Single positivity conditions for spinless fermions on a graph of six sites and nine bonds

The c are fermion operators, and n = c†c. There are N particles. Enclose the lowest eigenvalue E₀ of
  (a) H = 3n₁n₂ + 3n₁n₃ + 3n₂n₄ + 3n₃n₄ + 3n₃n₅ + 3n₃n₆ + 3n₄n₅ + 3n₄n₆ + 3n₅n₆ − (c†₁c₂ + c†₁c₃ + c†₂c₄ + c†₃c₄ + c†₃c₅ + c†₃c₆ + c†₄c₅ + c†₄c₆ + c†₅c₆ + h.c.); N = 3
  (b) H = 2n₁n₂ + 2n₁n₃ + 3n₂n₄ + 2n₃n₄ + 3n₃n₅ + 3n₃n₆ + 3n₄n₅ + 3n₄n₆ + 3n₅n₆ − (c†₁c₂ + c†₁c₃ − c†₂c₄ + c†₃c₄ − c†₃c₅ − c†₃c₆ − c†₄c₅ − c†₄c₆ − c†₅c₆ + h.c.); N = 2

Bounds are rounded outwards (lower ones down, upper ones up). Percentages come from the rounded numbers as printed.

(a) H is unchanged by complex conjugation and the site permutations (5 6) and (1 2)(3 4). Average the ground state over the group that these generate, and write ≃ between operators that then have equal means. Then H ≃ −2c†₁c₂ − 4c†₁c₃ − 2c†₃c₄ − 8c†₃c₅ − 2c†₅c₆ + 3n₁n₂ + 6n₁n₃ + 3n₃n₄ + 12n₃n₅ + 3n₅n₆. The aim is to write this as a constant plus positive multiples of operators P with ⟨P⟩ ≥ 0. Below, |A|² is A†A. The standard conditions D, Q and G are A†A for A made of cc, c†c† and c†c, while T1 and T2 are A†A + AA† for ccc and c†cc.

With inequalities on single sites and bonds, the operators are
  P₁ = n₁n₂ (D)
  P₂ = (1 − n₁)(1 − n₂) = 1 − n₁ − n₂ + n₁n₂ ≃ 1 − 2n₁ + n₁n₂ (Q)
  P₃ = |n₁(1 − n₂) − c†₁c₂|² = n₁ + n₂ − 2n₁n₂ − (c†₁c₂ + h.c.) ≃ 2n₁ − 2c†₁c₂ − 2n₁n₂
  P₄ = n₁n₃ (D)
  P₅ = |n₁(1 − n₃) − c†₁c₃|² = n₁ + n₃ − 2n₁n₃ − (c†₁c₃ + h.c.) ≃ n₁ + n₃ − 2c†₁c₃ − 2n₁n₃
  P₆ = n₃n₄ (D)
  P₇ = (1 − n₃)(1 − n₄) = 1 − n₃ − n₄ + n₃n₄ ≃ 1 − 2n₃ + n₃n₄ (Q)
  P₈ = |n₃(1 − n₄) − c†₃c₄|² = n₃ + n₄ − 2n₃n₄ − (c†₃c₄ + h.c.) ≃ 2n₃ − 2c†₃c₄ − 2n₃n₄
  P₉ = n₃n₅ (D)
  P₁₀ = (1 − n₃)(1 − n₅) = 1 − n₃ − n₅ + n₃n₅ (Q)
  P₁₁ = |n₃(1 − n₅) − c†₃c₅|² = n₃ + n₅ − 2n₃n₅ − (c†₃c₅ + h.c.) ≃ n₃ + n₅ − 2c†₃c₅ − 2n₃n₅
  P₁₂ = n₅n₆ (D)
  P₁₃ = |n₅(1 − n₆) − c†₅c₆|² = n₅ + n₆ − 2n₅n₆ − (c†₅c₆ + h.c.) ≃ 2n₅ − 2c†₅c₆ − 2n₅n₆
Then H ≃ 3P₁ + 2P₂ + P₃ + 10P₄ + 2P₅ + 4P₆ + P₇ + P₈ + 14P₉ + 6P₁₀ + 4P₁₁ + 5P₁₂ + P₁₃ − 9, so E₀ ≥ −9.

Allowing triangles and tetrahedra too, the new operators are
  P₁₄ = Σn − 3 ≃ −3 + 2n₁ + 2n₃ + 2n₅ (mean 0)
  P₁₅ = (1 − n₁)(1 − n₃) = 1 − n₁ − n₃ + n₁n₃ (Q)
  P₁₆ = |c†₃ + c†₄ + c†₅ + c†₆|² = 4 − n₃ − n₄ − n₅ − n₆ − (c†₃c₄ + c†₃c₅ + c†₃c₆ + c†₄c₅ + c†₄c₆ + c†₅c₆ + h.c.) ≃ 4 − 2n₃ − 2n₅ − 2c†₃c₄ − 8c†₃c₅ − 2c†₅c₆
  P₁₇ = (n₃ + n₄ + n₅ + n₆ − 1)(n₃ + n₄ + n₅ + n₆ − 2) = 2 − 2n₃ − 2n₄ − 2n₅ − 2n₆ + 2n₃n₄ + 2n₃n₅ + 2n₃n₆ + 2n₄n₅ + 2n₄n₆ + 2n₅n₆ ≃ 2 − 4n₃ − 4n₅ + 2n₃n₄ + 8n₃n₅ + 2n₅n₆ (consecutive integers)
Then 2H ≃ 10P₂ + 2P₃ + 16P₄ + 4P₅ + 8P₁₄ + 4P₁₅ + 2P₁₆ + 3P₁₇ − 4, so E₀ ≥ −2.

For an upper bound, take the state (unnormalized; a ket lists its sites' occupations, and its own creation operators stand in the order of those sites):
  3|111000⟩ + 3|110100⟩ + 6|110010⟩ + 6|110001⟩ − 2|101100⟩ + 4|100110⟩ + 4|100101⟩ − 2|011100⟩ − 4|011010⟩ − 4|011001⟩ + |001110⟩ + |001101⟩ on sites 1, 2, 3, 4, 5 and 6, with ⟨c†₁c₂⟩ = 1/41, ⟨c†₁c₃⟩ = ⟨c†₂c₄⟩ = 31/82, ⟨c†₃c₄⟩ = 9/164, ⟨c†₃c₅⟩ = ⟨c†₃c₆⟩ = ⟨c†₄c₅⟩ = ⟨c†₄c₆⟩ = 13/82, ⟨c†₅c₆⟩ = 69/164, ⟨n₁n₂⟩ = 45/82, ⟨n₁n₃⟩ = ⟨n₂n₄⟩ = 13/164, ⟨n₃n₄⟩ = 5/82, ⟨n₃n₅⟩ = ⟨n₃n₆⟩ = ⟨n₄n₅⟩ = ⟨n₄n₆⟩ = 17/164, ⟨n₅n₆⟩ = 0
This gives −2·(1/41) − 4·(31/82) − 2·(9/164) − 8·(13/82) − 2·(69/164) = −155/41 from the hopping and 3·(45/82) + 6·(13/164) + 3·(5/82) + 12·(17/164) = 291/82 from the interaction. So ⟨H⟩ = −19/82 ≤ −0.2317.

Hence −2 ≤ E₀ ≤ −0.2317, a gap of 47% of the energy that the trial state gains by hopping (3.780). Numerically (uncertified) E₀ ≈ −0.2600, so the lower bound has 98% of the slack.

(b) H is unchanged by complex conjugation and the site permutation (5 6). Average the ground state over the group that these generate, and write ≃ between operators that then have equal means. Then H ≃ −2c†₁c₂ − 2c†₁c₃ + 2c†₂c₄ − 2c†₃c₄ + 4c†₃c₅ + 4c†₄c₅ + 2c†₅c₆ + 2n₁n₂ + 2n₁n₃ + 3n₂n₄ + 2n₃n₄ + 6n₃n₅ + 6n₄n₅ + 3n₅n₆.

With inequalities on single sites and bonds, the operators are
  P₁ = 2 − Σn ≃ 2 − n₁ − n₂ − n₃ − n₄ − 2n₅ (mean 0)
  P₂ = n₁n₂ (D)
  P₃ = |n₁(1 − n₂) − c†₁c₂|² = n₁ + n₂ − 2n₁n₂ − (c†₁c₂ + h.c.) ≃ n₁ + n₂ − 2c†₁c₂ − 2n₁n₂
  P₄ = n₁n₃ (D)
  P₅ = |2n₁(1 − n₃) − c†₁c₃|² = 4n₁ + n₃ − 5n₁n₃ − (2c†₁c₃ + h.c.) ≃ 4n₁ + n₃ − 4c†₁c₃ − 5n₁n₃
  P₆ = n₂n₄ (D)
  P₇ = |2n₂(1 − n₄) + c†₂c₄|² = 4n₂ + n₄ − 5n₂n₄ + (2c†₂c₄ + h.c.) ≃ 4n₂ + n₄ + 4c†₂c₄ − 5n₂n₄
  P₈ = n₃n₄ (D)
  P₉ = (1 − n₃)(1 − n₄) = 1 − n₃ − n₄ + n₃n₄ (Q)
  P₁₀ = |n₃(1 − n₄) − c†₃c₄|² = n₃ + n₄ − 2n₃n₄ − (c†₃c₄ + h.c.) ≃ n₃ + n₄ − 2c†₃c₄ − 2n₃n₄
  P₁₁ = n₃n₅ (D)
  P₁₂ = |n₃(1 − n₅) + c†₃c₅|² = n₃ + n₅ − 2n₃n₅ + (c†₃c₅ + h.c.) ≃ n₃ + n₅ + 2c†₃c₅ − 2n₃n₅
  P₁₃ = n₄n₅ (D)
  P₁₄ = |n₄(1 − n₅) + c†₄c₅|² = n₄ + n₅ − 2n₄n₅ + (c†₄c₅ + h.c.) ≃ n₄ + n₅ + 2c†₄c₅ − 2n₄n₅
  P₁₅ = n₅n₆ (D)
  P₁₆ = |n₅(1 − n₆) + c†₅c₆|² = n₅ + n₆ − 2n₅n₆ + (c†₅c₆ + h.c.) ≃ 2n₅ + 2c†₅c₆ − 2n₅n₆
Then 2H ≃ 6P₁ + 8P₂ + 2P₃ + 9P₄ + P₅ + 11P₆ + P₇ + 7P₈ + P₉ + 2P₁₀ + 20P₁₁ + 4P₁₂ + 20P₁₃ + 4P₁₄ + 10P₁₅ + 2P₁₆ − 13, so E₀ ≥ −13/2 = −6.5.

Allowing triangles and tetrahedra too, the new operators are
  P₁₇ = (1 − n₁)(1 − n₂) = 1 − n₁ − n₂ + n₁n₂ (Q)
  P₁₈ = |n₁(1 − n₃) − c†₁c₃|² = n₁ + n₃ − 2n₁n₃ − (c†₁c₃ + h.c.) ≃ n₁ + n₃ − 2c†₁c₃ − 2n₁n₃
  P₁₉ = |n₂(1 − n₄) + c†₂c₄|² = n₂ + n₄ − 2n₂n₄ + (c†₂c₄ + h.c.) ≃ n₂ + n₄ + 2c†₂c₄ − 2n₂n₄
  P₂₀ = |c₃ − c₄ + c₅ − c₆|² = n₃ + n₄ + n₅ + n₆ − (c†₃c₄ − c†₃c₅ + c†₃c₆ + c†₄c₅ − c†₄c₆ + c†₅c₆ + h.c.) ≃ n₃ + n₄ + 2n₅ − 2c†₃c₄ − 2c†₅c₆
  P₂₁ = (n₃ + n₄ + n₅ + n₆ − 1)(n₃ + n₄ + n₅ + n₆ − 2) = 2 − 2n₃ − 2n₄ − 2n₅ − 2n₆ + 2n₃n₄ + 2n₃n₅ + 2n₃n₆ + 2n₄n₅ + 2n₄n₆ + 2n₅n₆ ≃ 2 − 2n₃ − 2n₄ − 4n₅ + 2n₃n₄ + 4n₃n₅ + 4n₄n₅ + 2n₅n₆ (consecutive integers)
  P₂₂ = |c₃ + c₅ + c₆|² = n₃ + n₅ + n₆ + (c†₃c₅ + c†₃c₆ + c†₅c₆ + h.c.) ≃ n₃ + 2n₅ + 4c†₃c₅ + 2c†₅c₆
  P₂₃ = |c₄ + c₅ + c₆|² = n₄ + n₅ + n₆ + (c†₄c₅ + c†₄c₆ + c†₅c₆ + h.c.) ≃ n₄ + 2n₅ + 4c†₄c₅ + 2c†₅c₆
Then H ≃ P₁ + 3P₂ + P₃ + 4P₄ + 5P₆ + 2P₁₁ + 2P₁₃ + P₁₅ + P₁₇ + P₁₈ + P₁₉ + P₂₀ + P₂₁ + P₂₂ + P₂₃ − 5, so E₀ ≥ −5.

For an upper bound, take the state:
  2|110000⟩ − 4|101000⟩ − 6|100100⟩ + 3|100010⟩ + 3|100001⟩ − 6|011000⟩ − 3|010100⟩ + 3|010010⟩ + 3|010001⟩ − 3|001100⟩ + |001010⟩ + |001001⟩ on sites 1, 2, 3, 4, 5 and 6, with ⟨c†₁c₂⟩ = 15/37, ⟨c†₁c₃⟩ = 9/37, ⟨c†₂c₄⟩ = ⟨c†₃c₅⟩ = ⟨c†₃c₆⟩ = ⟨c†₄c₅⟩ = ⟨c†₄c₆⟩ = −15/74, ⟨c†₃c₄⟩ = 21/74, ⟨c†₅c₆⟩ = 19/148, ⟨n₁n₂⟩ = 1/37, ⟨n₁n₃⟩ = 4/37, ⟨n₂n₄⟩ = ⟨n₃n₄⟩ = 9/148, ⟨n₃n₅⟩ = ⟨n₃n₆⟩ = 1/148, ⟨n₄n₅⟩ = ⟨n₄n₆⟩ = ⟨n₅n₆⟩ = 0
This gives −2·(15/37) − 2·(9/37) + 10·(−15/74) − 2·(21/74) + 2·(19/148) = −269/74 from the hopping and 2·(1/37) + 2·(4/37) + 5·(9/148) + 6·(1/148) = 91/148 from the interaction. So ⟨H⟩ = −447/148 ≤ −3.0202.

Hence −5 ≤ E₀ ≤ −3.0202, a gap of 54% of the energy that the trial state gains by hopping (3.635). Numerically E₀ ≈ −3.0920, so the lower bound has 96% of the slack.